The mixture A₅B₂ in a two-dimensional trap, with Gaussian forces

Five bosons A of mass 4 and two bosons B of mass 3 move in ℝ², each with p²/2m + ½mx² (ħ = ω = 1). A pair at distance r has V = 0.5 exp(−r²/4) for AA, V = 2 exp(−r²/4) for AB and V = −0.5 exp(−r²/4) for BB. E is the ground-state energy.

Bounds, including those on the pairs' levels, are rounded outwards (lower ones down, upper ones up). The gap and percentages come from the printed numbers.

The total mass is 20 + 6 = 26. Post's identity makes H − 1 a sum of pair terms ½wp² + ½kr² + V, with k = mm′/26 and w = (m + m′)²/(26mm′). Bazley's projection certifies their levels.
pair | number | k | w | √(wk) | first order | level ≥
AA | 10 | 8/13 | 2/13 | 0.3077 | 0.3077 + 0.4444 | 0.7475
AB | 10 | 6/13 | 49/312 | 0.2692 | 0.2692 + 1.7455 | 1.7813
BB | 1 | 9/26 | 2/13 | 0.2308 | 0.2308 − 0.4286 | −0.2047
So E ≥ 1 + 10 × 0.7475 + 10 × 1.7813 − 0.2047 = 26.0833.

The internal kinetic energy of A₅ and B₂ can be reshared, since any normalized mix of pᵢ − P/N, pⱼ − P′/N′ and two species' relative momentum is conjugate to r, with P and P′ their total momenta. A share s from N bosons of total mass M gives like pairs w = 4s/M, and n unlike pairs √w = Σ√(s(N − 1)²/Mn) + √((M + M′)²/26MM′n). A gives 0.91 (was 10/13) to AA and 0.09 (was 3/13) to AB; B gives 0.34 (was 10/13) to AB and 0.66 (was 3/13) to BB (0.29 s to optimize).
pair | w, rounded down | √(wk) | first order | level ≥
AA | 0.91 × 1/5 ≥ 0.18200 | 0.3347 | 0.3347 + 0.4402 | 0.7700
AB | [√(0.09 × 2/25) + √(0.34 × 1/60) + √(13/600)]² ≥ 0.094449 | 0.2088 | 0.2088 + 1.7968 | 1.7535
BB | 0.66 × 2/3 ≥ 0.44000 | 0.3903 | 0.3903 − 0.3901 | −0.0083
Now E ≥ 1 + 10 × 0.7700 + 10 × 1.7535 − 0.0083 = 26.2267.

From above take exp(−½Σar²), with a = 0.56 for AA, 0.071 for AB and 0.71 for BB. A pair has ⟨r²⟩ = R and ⟨exp(−r²/4)⟩ = (1 + R/4)^(−1), where R is its resistance in a network of conductances a. Modes within A have stiffness 5 × 0.56 + 2 × 0.071 = 2.942 and within B have stiffness 5 × 0.071 + 2 × 0.71 = 1.775. Energies are rounded up.
pair | R | (1/2)a(1/m + 1/m′) | (1/2)kR | ⟨V⟩ | all such pairs
AA | 2/2.942 ≈ 0.6798 | 0.1400 | 0.2092 | 0.4274 | 7.7660
AB | (4/5)/2.942 + (1/2)/1.775 + 1/0.7100 ≈ 1.962 | 0.0208 | 0.4528 | 1.3419 | 18.1550
BB | 2/1.775 ≈ 1.1268 | 0.2367 | 0.1951 | −0.3901 | 0.0417
With the centre of mass, E ≤ 26.9627.

So 26.2267 ≤ E ≤ 26.9627. The gap 0.7360 is 4.1% of the trial state's Σ|⟨V⟩| = 18.1, and resharing closed 16% of Post's. Gaussians of the unrounded widths overshoot the reshared levels by totals of 0.0046 for AA, 0.6527 for AB and 0.0085 for BB, leaving 0.0702 for the trial state's extra kinetic energy and rounding. Repulsion wins, as E is above the free 7.

Changing only AB gives:
V for AB | A's share to AB | Post | reshared | upper
−2 exp(−r²/4) | 0.55 | −7.071 | −6.819 | −6.816
exp(−r²/4) | 0.1 | 19.345 | 19.444 | 19.459
4 exp(−r²/4) | 0.21 | 33.252 | 33.272 | 38.167